Limits on short-range order in an alloy on the checkerboard lattice

The infinite checkerboard lattice consists of the integer points (x, y) with x + y odd, with metric R² = x² + y². Only symmetries that also keep the grid of points with x and y both even count. A fraction θ of the sites hold solute atoms (n = 1), and the rest host atoms (n = 0). Each symmetry class of pairs has a mean P = ⟨nᵢnⱼ⟩ and a Warren–Cowley parameter α = (P − θ²)/(θ − θ²).

class | R² | example | pairs per site
1 | 2 | (1,0) to (0,1) | 2
2 | 4 | (−1,0) to (1,0) | 1
2′ | 4 | (0,1) to (2,1) | 1
3 | 8 | (−1,0) to (1,2) | 2

Bound α₃ from both sides, over all arrangements with (θ, α₁, α₂, α₂′) = (1/6, −0.2, 0.6, 0.3), (1/6, −0.05, −0.2, 0), (1/2, 0.25, 0.75, −0.5), (1/2, 0, −1, −0.35), (2/5, 0.75, 0.5, 0.8), (1/2, 0.6, 0.2, 0.2), (1/3, −0.5, 0.5, 0.7), (1/3, −0.35, 0, −0.05) or (1/2, −0.4, 0.05, −0.2).

An inequality that holds in every state of a small cluster can be averaged over all the cluster's symmetry images. That makes it a linear constraint on the moments (θ, P₁, P₂, P₂′, P₃) in any configuration, periodic or not. Below, a, b, c, … are the values on a cluster's sites, in order, and brackets give the classes of their pairs. Coexisting domains of periodic structures attain any weighted mean of their moments.

For (1/6, −0.2, 0.6, 0.3), P = (1 + 5α)/36.
Trivially P₁ ≥ 0, so α₁ ≥ −1/5. Let I be the pure host, with moments (0, 0, 0, 0, 0). Let II be solute atoms only where y ≡ 0 mod 4 (4-site cell), with moments (1/4, 0, 1/4, 0, 0). The mixture (1/3) I + (2/3) II attains it.
On the pair a (1,0), b (0,1) [in class 1], L₁ = ⟨b(1−a)⟩ = θ − P₁ ≥ 0.
P₁ = θ − L₁ ≤ 1/6, so α₁ ≤ 1. Let III be the pure solute, with moments (1, 1, 1, 1, 1). The mixture (5/6) I + (1/6) III attains it.

Now fix α₁ = −0.2, so that P₁ = 0.
Trivially P₂ ≥ 0, so α₂ ≥ −1/5. Let IV be solute atoms only where 2x − y ≡ 0 mod 5 (10-site √5×√5 cell), with moments (1/5, 0, 0, 0, 0). The mixture (1/6) I + (5/6) IV attains it.
On (−1,0), (1,0) [in class 2], L₂ = ⟨b(1−a)⟩ = θ − P₂ ≥ 0.
P₂ = θ − L₂ ≤ 1/6, so α₂ ≤ 1. Let V be solute atoms only where x ≡ 1 mod 2 (2-site cell), with moments (1/2, 0, 1/2, 1/2, 1/2). The mixture (2/3) I + (1/3) V attains it.

Now fix α₂ = 0.6, so that P₁ = 0 and P₂ = 1/9.
Trivially P₂′ ≥ 0, so α₂′ ≥ −1/5. Let VI be solute atoms only at (0,−1), (3,0), (0,1), (1,4), with periods (4,4), (4,−4) (16-site 2√2×2√2 cell), with moments (1/4, 0, 1/8, 0, 0). The mixture (1/3) I + (4/9) VI + (2/9) II attains it.
On (0,1), (2,1) [in class 2′], L₃ = ⟨b(1−a)⟩ = θ − P₂′ ≥ 0.
P₂′ = θ − L₃ ≤ 1/6, so α₂′ ≤ 1. Let VII be solute atoms only where y ≡ 1 mod 4 (4-site cell), with moments (1/4, 0, 0, 1/4, 0). The mixture (5/9) I + (2/9) VII + (2/9) V attains it.

Now fix α₂′ = 0.3, so that P₁ = 0, P₂ = 1/9 and P₂′ = 5/72.
On the right triangle a (−1,0), b (1,0), c (1,2) [ab in class 2; bc in 2′; ac in 3], the integer N = a−b+c has ⟨N⟩ = θ and ⟨N²⟩ = 3θ − 2P₂ − 2P₂′ + 2P₃, so N(N−1) ≥ 0 gives L₄ = θ − P₂ − P₂′ + P₃ ≥ 0.
P₃ = P₂ + P₂′ + L₄ − θ ≥ 1/72, so α₃ ≥ −1/10. The mixture (13/36) I + (2/9) VII + (7/18) II + (1/36) V attains it.
On the sites of L₄, (b+c−a)(b+c−a−1) ≥ 0 gives L₅ = θ − P₂ + P₂′ − P₃ ≥ 0.
P₃ = θ − P₂ + P₂′ − L₅ ≤ 1/8, so α₃ ≤ 7/10. Let VIII be solute atoms only at (1,0), with periods (2,2), (2,−2) (4-site √2×√2 cell), with moments (1/4, 0, 0, 0, 1/4). The mixture (17/36) I + (2/9) VIII + (1/6) II + (5/36) V attains it. These bounds on α₃ span 67% of a lone pair's range, −1/5 to 1.

For (1/6, −0.05, −0.2, 0), P = (1 + 5α)/36, so P₁ = 1/48, P₂ = 0 and P₂′ = 1/36.
Trivially P₃ ≥ 0, so α₃ ≥ −1/5. Let IX be solute atoms only at (0,1), (3,2), with periods (4,0), (0,4) (8-site 2×2 cell), with moments (1/4, 1/16, 0, 0, 0). Let X be solute atoms only at (1,0), (0,1), (2,1), (1,2), with periods (4,0), (0,4) (8-site 2×2 cell), with moments (1/2, 1/4, 0, 1/2, 0). The mixture (5/18) I + (5/9) IV + (1/9) IX + (1/18) X attains it.
On the sites of L₄, (a+b−c)(a+b−c−1) ≥ 0 gives L₆ = θ + P₂ − P₂′ − P₃ ≥ 0.
P₃ = θ + P₂ − P₂′ − L₆ ≤ 5/36, so α₃ ≤ 4/5. Let XI be solute atoms only where x + y ≡ 1 mod 4 (4-site √2×√2 cell), with moments (1/2, 1/4, 0, 0, 1/2). The mixture (5/12) I + (7/18) VIII + (1/9) VII + (1/12) XI attains it. These bounds on α₃ span 83% of a lone pair's range, −1/5 to 1.

For (1/2, 0.25, 0.75, −0.5), P = (1 + α)/4, so P₁ = 5/16, P₂ = 7/16 and P₂′ = 1/8.
On (0,−1), (1,0), (2,1) [ab, bc in 1; ac in 3], (a−b+c)(a−b+c−1) ≥ 0 gives L₇ = θ − 2P₁ + P₃ ≥ 0.
P₃ = 2P₁ + L₇ − θ ≥ 1/8, so α₃ ≥ −1/2. Let XII be solute atoms only at (1,0), (3,0), (0,1), (0,3), with periods (4,0), (0,4) (8-site 2×2 cell), with moments (1/2, 1/4, 1/2, 0, 0). Let XIII be solute atoms only where x − y ≡ 1, 3 mod 8 (8-site cell), with moments (1/2, 3/8, 1/4, 1/4, 1/4). The mixture (1/16) I + (5/8) XII + (1/4) XIII + (1/16) III attains it.
P₃ = θ − P₂ + P₂′ − L₅ ≤ 3/16, so α₃ ≤ −1/4. The mixture (1/8) I + (1/8) XI + (5/8) XII + (1/8) III attains it. These bounds on α₃ span 13% of a lone pair's range, −1 to 1. They rule out α₃ = 0.

For (1/2, 0, −1, −0.35), P = (1 + α)/4, so P₁ = 1/4, P₂ = 0 and P₂′ = 13/80.
On the sites of L₄, (a+b+c−1)(a+b+c−2) ≥ 0 gives L₈ = 1 − 3θ + P₂ + P₂′ + P₃ ≥ 0.
P₃ = 3θ + L₈ − 1 − P₂ − P₂′ ≥ 27/80, so α₃ ≥ 7/20. The mixture (27/40) XI + (13/40) X attains it.
P₃ = θ + P₂ − P₂′ − L₆ ≤ 27/80, so α₃ ≤ 7/20. The mixture (27/40) XI + (13/40) X attains it. That forces α₃ = 7/20.

For (2/5, 0.75, 0.5, 0.8), P = (4 + 6α)/25, so P₁ = 17/50, P₂ = 7/25 and P₂′ = 44/125.
P₃ = 2P₁ + L₇ − θ ≥ 7/25, so α₃ ≥ 1/2. The mixture (54/125) I + (18/125) X + (24/125) XIII + (29/125) III attains it.
P₃ = θ + P₂ − P₂′ − L₆ ≤ 41/125, so α₃ ≤ 7/10. The mixture (12/25) I + (12/125) XI + (18/125) X + (7/25) III attains it. These bounds on α₃ span 12% of a lone pair's range, −2/3 to 1. They rule out α₃ = 0.

For (1/2, 0.6, 0.2, 0.2), P = (1 + α)/4, so P₁ = 2/5, P₂ = 3/10 and P₂′ = 3/10.
P₃ = 2P₁ + L₇ − θ ≥ 3/10, so α₃ ≥ 1/5. The mixture (1/10) I + (4/5) XIII + (1/10) III attains it.
P₃ = θ − P₂ + P₂′ − L₅ ≤ 1/2, so α₃ ≤ 1. The mixture (3/10) I + (2/5) XI + (3/10) III attains it. These bounds on α₃ span 40% of a lone pair's range, −1 to 1. They rule out α₃ = 0.

For (1/3, −0.5, 0.5, 0.7), P = (1 + 2α)/9, so P₁ = 0, P₂ = 2/9 and P₂′ = 4/15.
P₃ = P₂ + P₂′ + L₄ − θ ≥ 7/45, so α₃ ≥ 1/5. Let XIV be solute atoms only where y ≡ 0 mod 3 (6-site cell), with moments (1/3, 0, 1/6, 1/6, 0). The mixture (2/5) VII + (2/9) II + (1/15) XIV + (14/45) V attains it.
P₃ = θ + P₂ − P₂′ − L₆ ≤ 13/45, so α₃ ≤ 4/5. The mixture (1/9) I + (4/15) VIII + (8/45) VII + (4/9) V attains it. These bounds on α₃ span 40% of a lone pair's range, −1/2 to 1. They rule out α₃ = 0.

For (1/3, −0.35, 0, −0.05), P = (1 + 2α)/9, so P₁ = 1/30, P₂ = 1/9 and P₂′ = 1/10.
On the centred square a (0,−1), b (2,−1), c (1,0), d (0,1), e (2,1) [ac, bc, cd, ce in 1; ad, be in 2; ab, de in 2′; ae, bd in 3], N = a+b+c+d+e has ⟨N⟩ = 5θ and ⟨N²⟩ = 5θ + 8P₁ + 4P₂ + 4P₂′ + 4P₃, so (N−1)(N−2) ≥ 0 gives L₉ = 1 − 5θ + 4P₁ + 2P₂ + 2P₂′ + 2P₃ ≥ 0.
P₃ = (5θ + L₉ − 1 − 4P₁ − 2P₂ − 2P₂′)/2 ≥ 1/18, so α₃ ≥ −1/4. Let XV be solute atoms only where 2x + y ≡ 0, 1 mod 6 (6-site cell), with moments (1/3, 1/12, 0, 0, 1/6). Let XVI be solute atoms only where 2x − y ≡ 0, 1, 5, 6, 10, 13, 15, 18 mod 22 (22-site cell), with moments (4/11, 1/11, 3/22, 1/22, 1/22). The mixture (4/135) VI + (26/45) XIV + (14/45) XV + (11/135) XVI attains it.
P₃ = θ − P₂ + P₂′ − L₅ ≤ 29/90, so α₃ ≤ 19/20. The mixture (28/45) VIII + (2/45) II + (1/5) V + (2/15) XI attains it. These bounds on α₃ span 80% of a lone pair's range, −1/2 to 1.

For (1/2, −0.4, 0.05, −0.2), P = (1 + α)/4, so P₁ = 3/20, P₂ = 21/80 and P₂′ = 1/5.
On the sites of L₉, N = a+b+c+d+e has ⟨N⟩ = 5θ and ⟨N²⟩ = 5θ + 8P₁ + 4P₂ + 4P₂′ + 4P₃, so (N−2)(N−3) ≥ 0 gives L₁₀ = 3 − 10θ + 4P₁ + 2P₂ + 2P₂′ + 2P₃ ≥ 0.
P₃ = (10θ + L₁₀ − 3 − 4P₁ − 2P₂ − 2P₂′)/2 ≥ 19/80, so α₃ ≥ −1/20. Let XVII be solute atoms only where 3x + y ≡ 1, 3 mod 8 (8-site cell), with moments (1/2, 1/8, 1/4, 1/4, 1/4). The mixture (4/5) XVII + (3/40) XI + (1/8) XII attains it.
P₃ = θ − P₂ + P₂′ − L₅ ≤ 7/16, so α₃ ≤ 3/4. The mixture (2/5) V + (19/40) XI + (1/8) XII attains it. These bounds on α₃ span 40% of a lone pair's range, −1 to 1.

The searches whose results were kept took 0.1 s, with candidate clusters and inequalities already listed.